Stark shift of 2,6-difluorophenol at 2 kV/cm

Treat 2,6-difluorophenol (SMILES Oc1c(F)cccc1F), with the dihedral C–C–O–H near 0°, as a rigid rotor with principal axes a, b and c, ignoring nuclear spin and any torsion or inversion (whose tunnelling can average away a component of a real dipole). Its calculated dipole (B3LYP/def2-SVPD) is 1.28 D along the a axis and 1.57 D along the b axis. With no angular momentum about the field, a state is a function of the field's direction n = (x, y, z) in the frame (a, b, c). In GHz, with its rounded rotational constants, a coupling of 0.5034 per D·kV/cm and L = −i n×∇ on the unit sphere,

H = 2.34 L_x² + 1.75 L_y² + L_z² − 1.29x − 1.58y.

Bound its lowest eigenvalue E, and how well 2 kV/cm orients the dipole. All claims are about this model, not about experiment.

Bounds, including derived ones and any figure marked "at least", are rounded outwards (lower ones down, upper ones up), and the field term's minimum is rounded down. Gaps and percentages come from the printed bounds.

The field term alone gives E ≥ −2.03974. To use the kinetic energy, take Barta's bound E ≥ min Hψ/ψ with ψ = exp(k·n). The linear part of this local energy is (2.75k_x − 1.29)x + (3.34k_y − 1.58)y, when k_z = 0, and the rest is −2.34(n×k)_x² − 1.75(n×k)_y² − (n×k)_z². Cancelling the linear part, with k ≈ (0.469, 0.473, 0), proves E ≥ −0.909. The better choice k = (0.34, 0.36, 0) has

Hψ/ψ ≈ −0.355x − 0.3776y − 0.1296x² + 0.2448xy − 0.1156y² − 0.5056z².

Add 0.506(x² + y² + z² − 1), which is zero, and complete the squares:

0.3764(x + 0.3252y − 0.4716)² + 0.3506(y − 0.3739)² + 0.000436z² − 0.6387.

Done in exact fractions, this gives E ≥ −0.639.

From above, k = (0.42, 0.43, 0) has |⟨n⟩| = coth 2|k| − 1/(2|k|) = 0.366757, with |k| = 0.601082, and energy (0.366757/0.601082)(1.375·0.42² + 1.67·0.43² − 1.29·0.42 − 1.58·0.43). Hence E ≤ −0.4087.

For a convergent ladder, keep the spherical harmonics up to J, and within the rest replace the field term by its minimum, about −2.03974. That lowers H and leaves only shell J + 1 coupled; higher shells lie above 1(J + 2)(J + 3) − 2.03974. At J = 0 the coupled levels solve E = −1.29²/[3(0.710 − E)] − 1.58²/[3(1.300 − E)], the rest of shell 1 lies at 2.050, and the bound is the least of all these.

J | lower | Ritz (upper) | gap/|E| | time
0 | −0.78 | 0 | 190% | 20 ms
1 | −0.416 | −0.398 | 4.4% | 6 ms
2 | −0.41149 | −0.41138 | 0.027% | 7 ms
3 | −0.41147202 | −0.41147179 | 5.6×10⁻⁵% | 8 ms
4 | −0.41147200 | −0.41147199 | 2.4×10⁻⁶% | 9 ms

So the exponentials miss E by 55% from below and 0.67% from above, and the ladder passes them at J = 1 and J = 2. Second-order perturbation theory, −(1.29²/2.75 + 1.58²/3.34)/3 = −0.4509, is too low by at least 0.039. Harmonic libration about the field, with quanta 2.020 and 2.930, gives half their sum less 2.03974, or 0.4353, too high by at least 0.84. Taken alone, the dipole along a gives [−0.19205, −0.19204] and the dipole along b gives [−0.23717, −0.23716]; their sum is too low by at least 0.017.

E is concave in the field, and its slope against the relative field is −√(1.29² + 1.58²)⟨cos⟩, for the angle between dipole and field. At 1.98 and 2.02 kV/cm it is at least −0.403919 and −0.41908, against at most −0.411471 midway. So (−0.403919 + 0.411471)/0.01 ≤ √(1.29² + 1.58²)⟨cos⟩ ≤ (−0.411471 + 0.41908)/0.01, and for 2,6-difluorophenol ⟨cos⟩ lies in [0.3702, 0.3731]. The last Ritz state has ⟨n⟩ = (0.26, 0.267, 0), uncertified, for a dipole along (0.632, 0.775, 0). The next eigenvalue of this H, 2.75 above E without a field, lies in [2.704293, 2.704294] by the last row's matrices, which is 3.11576 to 3.11577 above it.

Gaps and ratios use the printed bounds unless stated. Intermediate decimals and uncertified values are each rounded from full precision, but the libration estimate uses the printed ones. The comparisons with E use the table's best bounds, which are tighter than the worked exponentials'.